Bounds on the addition energy of a 12-site piece of the triangular lattice in the Hubbard model

The sites, with one orbital each, lie on a triangular grid:

   1       2
 3   4   5
   6       7   8
 9  10      11  12

The 16 nearest-neighbour bonds are 3–4–5, 7–8, 9–10, 11–12, 1–3, 1–4, 2–5, 3–6, 4–6, 5–7, 6–9, 6–10, 7–11, 8–11 and 8–12. The Hamiltonian is H = −Σ tᵢⱼhᵢⱼ + U Σ nᵢ↑nᵢ↓, where hᵢⱼ = Σσ (c†ᵢσ cⱼσ + h.c.) hops along a bond. The hopping tᵢⱼ is 1.5 on 3–4, and 1 on the other bonds, with U = 4.

E(N) is the lowest energy of this finite lattice model with N electrons and any spin. We bound Δ = E(12) + E(10) − 2E(11).

Bounds are rounded outwards (lower ones down, upper ones up). Differences and percentages come from the printed numbers.

The one-electron levels are −3.2100, −2.6415, −1.6890, −1.1724, 0, 0.4570, 0.8166, 1 (twice), 1.5368, 1.6882 and 2.2144, so 11 free electrons leave an open shell, with one in the orbital at 0.4570. Site by site, the frontier orbital is (0.77, 0.18, −0.14, −0.22, −0.08, −0.38, 0.07, 0.02, 0.26, 0.26, 0.02, −0.11) at 0.4570.

energy | N = 10 | N = 11 | N = 12 | second difference
free electrons | −17.4258 | −16.9688 | −16.5118 | 0.0000
least interaction energy | 0 | 0 | 0 | 0
best determinant found (upper bounds) | −10.114 | −8.422 | −6.283 | 0.447
Lanczos vector (upper bounds) | −11.577 | −9.777 | −7.422 | 0.555

The Lanczos vectors have spins 1, 1/2 and 0. To prove Δ > 0, lower bounds on E(10) and E(12) must add up to more than 2×(−9.777) = −19.554. For each N we minimize ⟨H⟩ over moments for which ⟨A†B⟩ is a positive semidefinite matrix and ⟨A†(Σnᵢ − N)⟩ = 0, averaging over the four permutations of the sites that preserve H, and verify the dual solution in interval arithmetic. For N = 11 every multiplet has a member with total Sᶻ = ½, so that is fixed too. Rung 0 draws A and B from 1, cᵢσ, nᵢ, nᵢ↑nᵢ↓, cᵢ↑cᵢ↓ and the spins Sᵢ, and each later rung adds a family, all together with adjoints, spin-rotated images and i ↔ j.

rung | added | most moments | seconds | E(10) ≥ | E(11) ≥ | E(12) ≥ | Δ ≥ | Δ ≤
0 | – | 635 | 0.5 | −17.132 | −16.442 | −15.319 | −12.897 | 13.885
1 | nᵢ↓cᵢ↑ on the 12 sites | 913 | 0.9 | −12.749 | −11.363 | −9.713 | −2.908 | 3.727
2 | Sᶻᵢcⱼ↑ + S⁻ᵢcⱼ↓ on the 16 bonds | 2263 | 7.8 | −11.990 | −10.323 | −8.183 | −0.619 | 1.647
3 | Sᶻᵢcₖ↑ + S⁻ᵢcₖ↓ on the 14 pairs i, k two bonds apart | 4411 | 41 | −11.834 | −10.113 | −7.953 | −0.233 | 1.227

No rung decides the sign of Δ, which the trial states put at 0.555. The last brackets on the three energies are 0.257, 0.336 and 0.531 wide, which makes that on Δ 1.460 wide, or 263% of the trial states' |Δ|.

Rung 2 gives these bounds when it is told less about the sector.

rung 2 with | E(10) ≥ | E(11) ≥ | E(12) ≥ | Δ ≥ | Δ ≤
no condition on Sᶻ | −11.990 | −10.361 | −8.183 | −0.619 | 1.723
only ⟨Σnᵢ⟩ = N | −11.990 | −10.361 | −8.183 | −0.619 | 1.723

These are some of the last rung's uncertified moments, with the symmetry-averaged trial states' in brackets.

moment | N = 10 | N = 11 | N = 12
⟨n₁⟩ | 0.950 (0.978) | 0.972 (0.977) | 1.038 (1.128)
⟨n₂⟩ | 0.956 (0.959) | 0.994 (0.977) | 1.029 (0.989)
⟨n₃⟩ | 0.784 (0.798) | 0.819 (0.800) | 0.905 (0.901)
⟨n₄⟩ | 0.790 (0.801) | 0.821 (0.800) | 0.908 (0.898)
⟨n₅⟩ | 0.949 (0.959) | 0.999 (0.978) | 1.052 (0.989)
⟨n₆⟩ | 0.787 (0.776) | 0.847 (0.780) | 0.993 (1.142)
⟨n₇⟩ | 0.877 (0.865) | 0.969 (0.957) | 1.022 (0.961)
Σ⟨nᵢ↑nᵢ↓⟩ | 0.800 (0.845) | 0.966 (0.960) | 1.237 (1.192)

Around other electron numbers, rung 2 gives:

N | E(N) ≥ | E(N) ≤ | Δ ≥ | trial Δ | Δ ≤
7 | −13.633 | −13.480 | – | – | –
8 | −13.840 | −13.679 | 0.605 | 0.993 | 1.315
9 | −13.120 | −12.885 | −0.060 | 0.514 | 0.984
10 | −11.990 | −11.577 | −0.289 | 0.492 | 1.318
11 | −10.323 | −9.777 | −0.619 | 0.555 | 1.647
12 | −8.183 | −7.422 | −0.826 | 0.452 | 1.974
13 | −5.347 | −4.615 | −1.017 | 0.393 | 1.857
14 | −2.064 | −1.415 | −0.927 | 0.316 | 1.614
15 | 1.590 | 2.101 | – | – | –